Choosing moments to bound the energy of a seven-site cluster with 11 bonds in the attractive Hubbard model

The seven sites have one orbital each, and the 11 bonds are 1–2–3–4–5–6, 1–4, 1–6, 2–4, 2–5, 2–6 and 4–7. The Hamiltonian is H = −t Σ hᵢⱼ + U Σ nᵢ↑nᵢ↓, where hᵢⱼ = Σσ (c†ᵢσ cⱼσ + h.c.) hops along a bond. Here t = 1 and U = −6, so energies are in units of t.

E₀ is the lowest energy of this finite lattice model with six electrons. Which of 11 families of constraints raise a lower bound on it most cheaply?

Bounds are rounded outwards (lower ones down, upper ones up), and in the table of candidates, shares between 1.5% and 2% are rounded down. Unless stated otherwise, gaps and percentages come from the printed numbers.

The one-electron levels are −3.574, −0.905, −0.205, 0, 0.860, 1.519 and 2.306, so six free electrons close a shell below a gap of 0.205, at a total of −9.37. With the interaction, the best determinant found gives E₀ ≤ −20.915, and a Lanczos vector of spin 0 over 1225 determinants gives E₀ ≤ −21.889. Their difference, 0.974, serves as the correlation energy.

A ground state makes the matrix ⟨A†B⟩ positive semidefinite for A, B in any list of operators, and has ⟨A†(Σnᵢ − 6)⟩ = 0, so the least ⟨H⟩ under these conditions is a lower bound. The first list has 1, cᵢσ, nᵢ, nᵢ↑nᵢ↓, cᵢ↑cᵢ↓, the spins Sᵢ and their adjoints. Averaging over spin rotations and the symmetry (1↔5) leaves 123 unknown moments, and the bound is −27.370, which up to rounding is the free value plus U for three pairs. No state has the optimal moments found. They make site 4 empty, single and double with probabilities p₀ = 0.553, p₁ = 0.000 and p₂ = 0.447, for which Cauchy–Schwarz limits √(⟨h₁₄⟩² + ⟨h₂₄⟩² + ⟨h₃₄⟩² + ⟨h₄₅⟩² + ⟨h₄₇⟩²) to √(8p₁)(√p₀ + √p₂) = 0.00, yet they have √(0.430² + 0.672² + 0.906² + 0.430² + 1.504²) = 1.98.

At site 1 the equations of motion are
  [c₁↑, H] = −c₂↑ − c₄↑ − c₆↑ − 6n₁↓c₁↑,
  [n₁↓c₁↑, H] = −6n₁↓c₁↑ − (n₁↓c₂↑ − S⁻₁c₂↓ + c†₂↓c₁↑c₁↓) − (n₁↓c₄↑ − S⁻₁c₄↓ + c†₄↓c₁↑c₁↓) − (n₁↓c₆↑ − S⁻₁c₆↓ + c†₆↓c₁↑c₁↓).
They suggest some of these 11 candidates, each taken together with adjoints, spin-rotated images and i ↔ j:
- Hubbard operators: nᵢ↓cᵢ↑ on the 7 sites
- hops: Σσ c†ᵢσ cⱼσ on the 11 bonds
- triplet pairs: cᵢ↑cⱼ↑ on the 11 bonds
- charge-dressed electrons: nᵢcⱼ↑ on the 11 bonds
- pair-dressed holes: c†ⱼ↓cᵢ↑cᵢ↓ on the 11 bonds
- spin-3/2 operators: S⁺ᵢcⱼ↓ on the 11 bonds
- assisted hops: Σσ (nᵢ,−σ − ½)c†ᵢσ cⱼσ on the 11 bonds
- distant pair dressings: c†ₖ↓cᵢ↑cᵢ↓ on the 9 pairs i, k two bonds apart
- distant pairs: cᵢσ cₖσ′ on the 9 pairs i, k two bonds apart
- two-site density matrices: ρ ⪰ 0 on the 11 bonds
- three-site density matrices: ρ ⪰ 0 on the 20 connected triples

Each round tries every candidate left. The table gives the share of the remaining gap that it closes, and in brackets the moments that it adds. Of those that close at least 2% and a third of the round's largest share, the best per added moment is kept. A row ends when its family is kept. We stop after six rounds. Figures for sets whose bounds aren't printed use unrounded values.

candidate | round 1 | round 2 | round 3 | round 4 | round 5 | round 6
Hubbard operators | 84% (47) | 72% (23)
hops | 53% (154) | 21% (138) | 0.1% (138) | 3% (101) | 0.4% (81) | 1% (54)
triplet pairs | 0% (34) | 1% (34) | 0% (34) | 0% (34) | 0% (34) | 0% (34)
charge-dressed electrons | 0% (200) | 14% (176) | 39% (228)
pair-dressed holes | 0% (185) | 22% (169) | 20% (239) | 67% (338)
spin-3/2 operators | 0% (188) | 12% (172) | 0% (172) | 0.2% (152) | <0.1% (152) | 0% (152)
assisted hops | 63% (456) | 41% (432) | 1.6% (425) | 6% (369) | 1% (312) | 0.5% (312)
distant pair dressings | 0% (136) | 6% (136) | 14% (180) | 40% (341) | 39% (383)
distant pairs | 0% (88) | 0.2% (88) | 0% (75) | 0% (75) | 0% (53) | 0% (32)
two-site density matrices | 45% (24)
three-site density matrices | 74% (918) | 53% (894) | 44% (874) | 40% (726) | 25% (573) | 8% (554)

round | added | moments | largest block | seconds for the kept set | E₀ ≥ | gap/correlation energy
1 | two-site density matrices | 147 | 12 | 0.09 | −24.897 | 309%
2 | Hubbard operators | 170 | 12 | 0.1 | −22.738 | 87%
3 | charge-dressed electrons | 398 | 28 | 0.2 | −22.411 | 54%
4 | pair-dressed holes | 736 | 44 | 0.5 | −22.062 | 18%
5 | distant pair dressings | 1119 | 57 | 1.3 | −21.995 | 11%
6 | three-site density matrices | 1673 | 57 | 4.1 | −21.987 | 10%

The pair-dressed holes work together with the two-site density matrices: they raise the bound by under 0.001 in round 1, but by 0.652 in round 2. Once the two-site density matrices are in, the gain from hops falls from 2.929 to 0.639. Leaving one family out of the final set multiplies its gap by 1.00 (two-site density matrices), 6.7 (Hubbard operators), 2.7 (charge-dressed electrons), 2.4 (pair-dressed holes), 1.33 (distant pair dressings) and 1.08 (three-site density matrices).

Here are some uncertified moments of the optima found, beside the symmetry-averaged trial state's. Some spin correlations are left out.

moment | round 1 | round 2 | round 6 | trial state
⟨n₁⟩ | 0.669 | 0.764 | 0.603 | 0.551
⟨n₂⟩ | 0.692 | 0.651 | 0.598 | 0.598
⟨n₃⟩ | 1.083 | 0.926 | 1.112 | 1.152
⟨n₄⟩ | 0.928 | 0.888 | 0.763 | 0.720
⟨n₆⟩ | 1.038 | 0.936 | 0.917 | 0.896
⟨n₇⟩ | 0.922 | 1.071 | 1.405 | 1.531
⟨n₁↑n₁↓⟩ | 0.295 | 0.328 | 0.240 | 0.215
⟨n₂↑n₂↓⟩ | 0.280 | 0.228 | 0.198 | 0.195
⟨n₃↑n₃↓⟩ | 0.494 | 0.420 | 0.504 | 0.523
⟨n₄↑n₄↓⟩ | 0.410 | 0.351 | 0.285 | 0.263
⟨n₆↑n₆↓⟩ | 0.473 | 0.402 | 0.384 | 0.371
⟨n₇↑n₇↓⟩ | 0.408 | 0.505 | 0.669 | 0.734
⟨h₁₂⟩ | 0.686 | 0.640 | 0.600 | 0.596
⟨h₁₄⟩ | 0.743 | 0.518 | 0.440 | 0.423
⟨h₁₆⟩ | 0.879 | 0.725 | 0.690 | 0.683
⟨h₂₃⟩ | 0.940 | 0.667 | 0.628 | 0.629
⟨h₂₄⟩ | 0.675 | 0.641 | 0.651 | 0.648
⟨h₂₆⟩ | 0.711 | 0.700 | 0.661 | 0.667
⟨h₃₄⟩ | 0.848 | 0.729 | 0.688 | 0.686
⟨S₁·S₂⟩ | – | – | −0.031 | −0.028
⟨S₁·S₄⟩ | – | – | −0.020 | −0.017
⟨S₁·S₆⟩ | – | – | −0.034 | −0.034
⟨S₂·S₃⟩ | – | – | −0.031 | −0.030
⟨S₂·S₄⟩ | – | – | −0.034 | −0.032
⟨S₂·S₆⟩ | – | – | −0.033 | −0.034

With the multipliers checked in interval arithmetic, the families kept give −21.987 ≤ E₀ ≤ −21.889. For other values of U, here is the bracket with the first list and Hubbard operators, and the share of it that one more family closes.

U | −8 | −2 | 1 | 2 | 4 | 8 | 16
E₀ ≤ | −27.090 | −12.843 | −8.185 | −7.394 | −6.266 | −5.062 | −4.123
E₀ ≥ | −27.993 | −13.198 | −8.468 | −7.907 | −7.130 | −6.237 | −5.388
hops | 0% | 0% | 0% | 0% | 0% | 0% | 0%
triplet pairs | 0% | 0% | 0% | 0% | 0% | 0% | 0%
charge-dressed electrons | 43% | 35% | 15% | 14% | 15% | 16% | 19%
pair-dressed holes | 20% | 22% | 9% | 7% | 6% | 6% | 5%
spin-3/2 operators | 0% | 0% | 0% | 0% | 0% | 0% | 0%
assisted hops | 4% | <0.1% | 0.2% | 1% | 3% | 7% | 14%
distant pair dressings | 10% | 23% | 24% | 16% | 11% | 9% | 7%
distant pairs | 0% | 0% | 0% | 0% | 0% | 0% | 0%
two-site density matrices | 1% | 0.4% | 2% | 2% | 5% | 11% | 19%
three-site density matrices | 49% | 46% | 50% | 47% | 48% | 55% | 64%